Flux 0 or π in the Hubbard model on a chain with triangles, 9-rings and five sites per cell

Spin-½ electrons move on an infinite one-dimensional lattice with sites A, B, C, D and E in each cell. Each cell's bonds, with the far end's cell offset in brackets, are of four types:
  α: A–C, D–C(1)
  β: A–D
  γ: A–E, D–E
  δ: B–E(1), E–B(1)
Coordination numbers are 3 for A and D, 2 for B and C, and 4 for E.

  H = −Σ_bonds t T_ij + Σ_sites U d_i,

with T_ij = Σ_σ (c†_iσ c_jσ + h.c.), n_i = n_i↑ + n_i↓ and d_i = n_i↑ n_i↓. Here t = 1 and U = 3. In a second model t has the opposite sign on D–E, in every cell. Which has the lower ground-state energy per site e, at n = 4/5, 1, 6/5, 8/5 and 9/5 electrons per site?

Bounds are rounded outwards (lower ones down, upper ones up). Gaps come from the printed numbers.

Only the product of signs around a ring matters. The mean diagonal element of the k-th power of the matrix −t_ij sums closed walks of k steps. For k = 2 to 5 it is 2.8, −1.2, 14 and −14 in the first model, and 2.8, 1.2, 14 and 14 in the second, so rings of three sites tell them apart.

Lower bounds come from Anderson's argument. In a symmetry-averaged state equivalent terms have equal means, so one cell of H − μ Σ n_i has the same mean as any cluster operator h with the same total coefficient for each type of term. That mean is at least the lowest level of h over all particle numbers, or the sum of these if several clusters share h. The equivalent sites are A ~ D. In the second model the symmetries may change signs of c, so within a type a hopping on a reversed bond counts with a minus sign. The coefficients are optimized on the sites A0 C0 D0 E0 (I) and B0 E1 B2 E3 (II), and then on B0 D0 A1 C1 D1 E1 B2 C2, there with T_ij and S_i·S_j allowed on further pairs (S_i the spin at i), in 16 s a point. Sites are named by position, so B1 is site B of cell 1. Upper bounds are from matrix-product states of bond dimension up to 56. The gap between the two is given relative to the energy that the upper bound gains over uncorrelated sites, filled at random so as to minimize just the on-site terms.

For the first model at n = 6/5, with sites numbered from 1 as listed, the coefficients on four sites, at μ = 2.98, round to
  h on I = −2 T_12 − T_13 − 1.34 T_14 − 0.66 T_34 + 5.28 d_1 + 0.72 d_3 + 3 d_2 + 1.18 d_4 − 5.06 n_1 − 0.9 n_3 − 2.98 n_2 − 1.27 n_4.
  h on II = −0.5 T_12 − 0.9 T_23 − 0.6 T_34 + 0.38 d_1 + 2.62 d_3 + 1.62 d_2 + 0.2 d_4 − 0.43 n_1 − 2.55 n_3 − 1.46 n_2 − 0.25 n_4.
With 0, 1, 2, … electrons the lowest levels are about 0.00, −6.70, −11.48, −13.37, −14.617, −14.624, −14.21, −12.85, −10.24 on I; 0.00, −3.17, −5.38, −6.09, −6.681, −6.679, −6.58, −5.81, −4.56 on II. The proved minima give e ≥ [−14.6242 − 6.6806 + 2.98 × 6]/5 ≥ −0.685.

For the second, the coefficients on four sites, at μ = 2.39, round to
  h on I = −2 T_12 − T_13 − 1.61 T_14 + 0.39 T_34 + 5.62 d_1 + 0.38 d_3 + 3 d_2 + 1.49 d_4 − 4.9 n_1 + 0.12 n_3 − 2.39 n_2 − 0.7 n_4.
  h on II = −0.57 T_12 − 0.91 T_23 − 0.52 T_34 + 0.6 d_1 + 2.4 d_3 + 1.27 d_2 + 0.24 d_4 − 0.53 n_1 − 1.86 n_3 − 1.38 n_2 − 0.31 n_4.
The levels are about 0.00, −6.46, −10.67, −11.64, −11.841, −11.836, −11.35, −8.79, −5.25 on I; 0.00, −2.69, −4.73, −5.46, −6.033, −6.038, −5.90, −5.04, −3.65 on II. The proved minima give e ≥ [−11.8409 − 6.0378 + 2.39 × 6]/5 ≥ −0.708. A separate certificate, not shown, has less rounded coefficients, and its own minima over all particle numbers give −0.707.

The table's other lower bounds, including all those on 8 sites, come from separate certificates that are not shown. Unless stated otherwise, what follows uses the better lower bound in each row.
n | model | lower bound, 4 sites | lower bound, 8 sites | upper bound | uncorrelated sites | gap
4/5 | first | −1.307 | −1.129 | −0.990 | 0 | 14%
4/5 | second | −1.285 | −1.097 | −0.941 | 0 | 17%
1 | first | −1.122 | −0.930 | −0.797 | 0 | 17%
1 | second | −1.122 | −0.930 | −0.797 | 0 | 17%
6/5 | first | −0.685 | −0.497 | −0.341 | 0.600 | 17%
6/5 | second | −0.707 | −0.529 | −0.390 | 0.600 | 14%
8/5 | first | 0.937 | 0.970 | 1.072 | 1.800 | 14%
8/5 | second | 0.721 | 0.835 | 0.879 | 1.800 | 4.8%
9/5 | first | 1.939 | 1.939 | 1.983 | 2.400 | 11%
9/5 | second | 1.811 | 1.829 | 1.875 | 2.400 | 8.8%

The second energy minus the first lies, at
  n = 4/5: between −1.097 + 0.990 = −0.107 and −0.941 + 1.129 = 0.188, so these bounds do not decide. The trial energies differ by 0.049.
  n = 1: between −0.930 + 0.797 = −0.133 and −0.797 + 0.930 = 0.133, so these bounds do not decide. The energies are in fact equal: up to signs of c the second model reverses every t, and so does particle–hole conjugation.
  n = 6/5: between −0.529 + 0.341 = −0.188 and −0.390 + 0.497 = 0.107, so these bounds do not decide. The trial energies differ by −0.049.
  n = 8/5: between 0.835 − 1.072 = −0.237 and 0.879 − 0.970 = −0.091, so the second model is lower.
  n = 9/5: between 1.829 − 1.983 = −0.154 and 1.875 − 1.939 = −0.064, so the second model is lower.
The 4-site bounds already decide n = 8/5 and 9/5.